Chiral two-photon Rabi model: which of two sectors lies lower

A doublet (σz = ±1, σ₊ = σ₋† = |↑⟩⟨↓|) couples to untruncated oscillators a and b. In units of a's quantum,
H = a†a + b†b + 0.1σz + 0.3(a²σ₊ + a†²σ₋) + 0.3(b†²σ₊ + b²σ₋).
E₁ is the lowest energy among the states that H connects to |0,0,↑⟩ (no quanta in a, none in b), and E₂ the same for |1,0,↓⟩. Enclose E₂ − E₁.

Bounds are rounded outwards (lower ones down, upper ones up), and pivots are rounded down. Gaps come from the printed numbers.

First sector. b²σ₋ annihilates |0,0,↑⟩, and a†²σ₋ and b†²σ₊ alternately generate |0,0,↑⟩, |2,0,↓⟩, |2,2,↑⟩, |4,2,↓⟩, |4,4,↑⟩, …. In this chain d(n) = ⟨n|H|n⟩ and β(n) = ⟨n−1|H|n⟩², counting sites from 0.
|2j,2j,↑⟩: d(2j) = 2j + 2j + 0.1 = 4j + 0.1, β(2j) = 0.09(2j)(2j−1).
|2j+2,2j,↓⟩: d(2j+1) = (2j+2) + 2j − 0.1 = 4j + 1.9, β(2j+1) = 0.09(2j+2)(2j+1).
Thus d = 0.1, 1.9, 4.1, 5.9, 8.1, 9.9, 12.1, 13.9, … and β = 0, 0.18, 0.18, 1.08, 1.08, 2.7, 2.7, 5.04, ….

Second sector. a²σ₊ annihilates |1,0,↓⟩, and b†²σ₊ and a†²σ₋ alternately generate |1,0,↓⟩, |1,2,↑⟩, |3,2,↓⟩, |3,4,↑⟩, |5,4,↓⟩, ….
|2j+1,2j,↓⟩: d(2j) = (2j+1) + 2j − 0.1 = 4j + 0.9, β(2j) = 0.09(2j+1)(2j).
|2j+1,2j+2,↑⟩: d(2j+1) = (2j+1) + (2j+2) + 0.1 = 4j + 3.1, β(2j+1) = 0.09(2j+2)(2j+1).
Thus d = 0.9, 3.1, 4.9, 7.1, 8.9, 11.1, 12.9, 15.1, … and β = 0, 0.18, 0.54, 1.08, 1.8, 2.7, 3.78, 5.04, ….

In the first sector, ψ = (50, −11, 1) has Σψ² = 2622 and Σdψ² = 250 + 229.9 + 4.1 = 484, and the links subtract 2(550√0.18 + 11√0.18) ≥ 476, so ⟨H⟩ ≤ (484 − 476)/2622 ≤ 0.004. For any weight q > 0, a link can lower the energy by at most qψ(n)² + (β/q)ψ(n−1)², by a completed square. So H ≥ diag R, with R(n) = d(n) − q(n) − β(n+1)/q(n+1) and q(0) = 0. In the second sector, q(2j) = 1.25(2j+1) and q(2j+1) = 1.25(2j+2) give, for n ≥ 1,
R(2j) = 4j + 0.9 − 1.25(2j+1) − 0.072(2j+1) = 1.356j − 0.422,
R(2j+1) = 4j + 3.1 − 1.25(2j+2) − 0.072(2j+2) = 1.356j + 0.456.
Beyond site 3, R(n) ≥ R(4) = 2.29 ≥ x = 0.815, so there the pivots of H − x, eliminated inwards by p(n) = d(n) − x − β(n+1)/p(n+1), are at least q(n). From q(4) = 6.25, rounding down:
p(3): 6.285 − 1.8/6.25 → 5.997
p(2): 4.085 − 1.08/5.997 → 3.904
p(1): 2.285 − 0.54/3.904 → 2.146
p(0): 0.085 − 0.18/2.146 → 0.001
All are positive, so E₂ ≥ 0.815 > 0.004 ≥ E₁.

Conversely, for E₂, ψ = (20, −4, 1) has Σψ² = 417 and Σdψ² = 360 + 49.6 + 4.9 = 414.5, and the links subtract 2(80√0.18 + 4√0.54) ≥ 73.76, so ⟨H⟩ ≤ (414.5 − 73.76)/417 ≤ 0.818. For E₁, q(2j) = 1.25(2j) and q(2j+1) = 1.25(2j+2) give
R(2j) = 4j + 0.1 − 1.25(2j) − 0.072(2j+1) = 1.356j + 0.028,
R(2j+1) = 4j + 1.9 − 1.25(2j+2) − 0.072(2j+1) = 1.356j − 0.672.
Beyond site 3, R(n) ≥ R(5) = 2.04 ≥ x = 0.001, and from q(4) = 5:
p(3): 5.899 − 1.08/5 → 5.683
p(2): 4.099 − 1.08/5.683 → 3.908
p(1): 1.899 − 0.18/3.908 → 1.852
p(0): 0.099 − 0.18/1.852 → 0.001
Hence 0.811 ≤ E₂ − E₁ ≤ 0.818 − 0.001 = 0.817.

With more digits, and the two gaps' sum relative to the splitting of about 0.813:
last site kept | E₁ | E₂ | both gaps/splitting | decided | time
1 | [0.0014, 0.0051] | [0.8158, 0.8211] | 0.011 | yes | 6 ms
2 | [0.00274, 0.00288] | [0.81605, 0.81634] | 5.3e-4 | yes | 6 ms
3 | [0.0027640, 0.0027681] | [0.816106, 0.816118] | 2.0e-5 | yes | 5 ms
So 0.813337 ≤ E₂ − E₁ ≤ 0.813354 from the last row, against 0.8 without the coupling. The last row's upper states have ⟨a†a⟩ ≈ 0.101, ⟨b†b⟩ ≈ 0.00121 and ⟨σz⟩ ≈ 0.900, against ⟨a†a⟩ ≈ 1.00, ⟨b†b⟩ ≈ 0.0779 and ⟨σz⟩ ≈ −0.925 (uncertified).

With the couplings scaled by λ:
λ | E₂ − E₁
0.25 | [0.801, 0.802]
0.5 | [0.804, 0.805]
0.75 | [0.808, 0.809]
1 | [0.813, 0.814]
1.25 | [0.816, 0.817]
1.5 | [0.817, 0.818]
2 | [0.799, 0.800]